Gap of an XYZ ferromagnet at its factorizing field on the dice lattice

Spins ½ sit on the dice lattice (each hub site has 6 neighbours; each rim site has 3 neighbours). H sums a term h over the bonds: P + 2Q, where P projects on |↑↑⟩ − 2|↓↓⟩ and Q on the singlet. Bound the least nonzero level Δ in the limit of large tori.

All bounds are rounded outwards (lower ones down, upper ones up). The percentage width comes from the printed bounds.

In Pauli matrices, h = 3/4 − (7/10)XX′ − (3/10)YY′ − (1/4)ZZ′ − (3/20)(Z + Z′). The two uniform products of |↑⟩ ± (√2/2)|↓⟩ have zero energy, and overlap by 1/3 per site.

Upper bounds. Call one ground state's spin 0 and the orthogonal spin 1. Then h gives 01 the energy 7/5 and 11 the energy 1/5, with amplitude −3/5 for 01 ↔ 10 and −√2/5 for 01 ↔ 11. Waves of a few flips become orthogonal to both ground states on large tori. One flip spread evenly over all sites costs 4 × 4/5 = 16/5. The normalized uniform waves of one flip on hub sites, one flip on rim sites and two on bonds have the matrix [[42/5,−9√2/5,−2√3/5], [−9√2/5,21/5,−√6/5], [−2√3/5,−√6/5,10]], whose lowest level gives Δ ≤ 2.93. The best one-flip Bloch wave found gives Δ ≤ 3.01. Bloch waves of all configurations within 1, 2 moves of one flip (9, 45 per cell, 0.05 s) give 2.93, 2.91, and 98.0% of the best one's weight is on single flips. Allowing up to 4 moves gains nothing in the first 3 digits.

Lower bounds come from H² ≥ γH. In H², products of disjoint bonds are ≥ 0, and adjacent ones obey {h,h′} ≥ −c(h + h′), with c set by the worse parity sector of three spins:
on ↓↑↑, ↑↓↑, ↑↑↓, ↓↓↓: h + h′ = [[6,−5,0,−2], [−5,10,−5,0], [0,−5,6,−2], [−2,0,−2,8]]/5, {h,h′} = [[10,−30,29,−18], [−30,50,−30,20], [29,−30,10,−18], [−18,20,−18,32]]/25, c = 19/30
Also h ≤ h² ≤ 2h. So each bond is left with γ = 1 − 7 × 19/30 ≈ −3.4, which proves nothing.

Knabe's argument squares the star of bonds at each site, which counts each adjacent pair once and each h² twice. The star of 6 at hub sites has gap ≥ 1.02 and the star of 3 at rim sites has gap ≥ 0.851 (a root of 25x³ − 200x² + 441x − 246). Then each bond is left with γ = 1.02 + 0.851 − 2 ≈ −0.13, which proves nothing.
The squares of bonds have gap ≥ 1.238 (a root of 25x³ − 275x² + 832x − 656). Square each instead, correct the count of h², and pay c for the adjacent pairs left over. Then each bond is left with γ = 2 × 1.238 − 2 − 3 × 19/30 ≈ −1.4, which proves nothing.

A semidefinite program instead splits H² − γH, sharing out its nearby products and each P and Q among clusters so that every cluster's operator is ≥ 0:
clusters added | shapes so far | unknown weights | Δ ≥ | seconds
three connected sites | 3 | 6 | fails (≈ −2.6) | 0.02
a site with its neighbours and all their mutual bonds | 5 | 13 | 0.682 | 0.1
loops of 4 and 6 sites | 7 | 24 | 1.58 | 0.2
all connected sets of 4 | 13 | 66 | 1.66 | 0.2
all connected sets of 5 | 40 | 376 | 2.05 | 1
two loops with a common bond, up to 7 sites | 42 | 408 | 2.21 | 2
Without the products of disjoint bonds, the last row would give 0.731.

So 2.21 ≤ Δ ≤ 2.91, a width of 24% of the upper bound.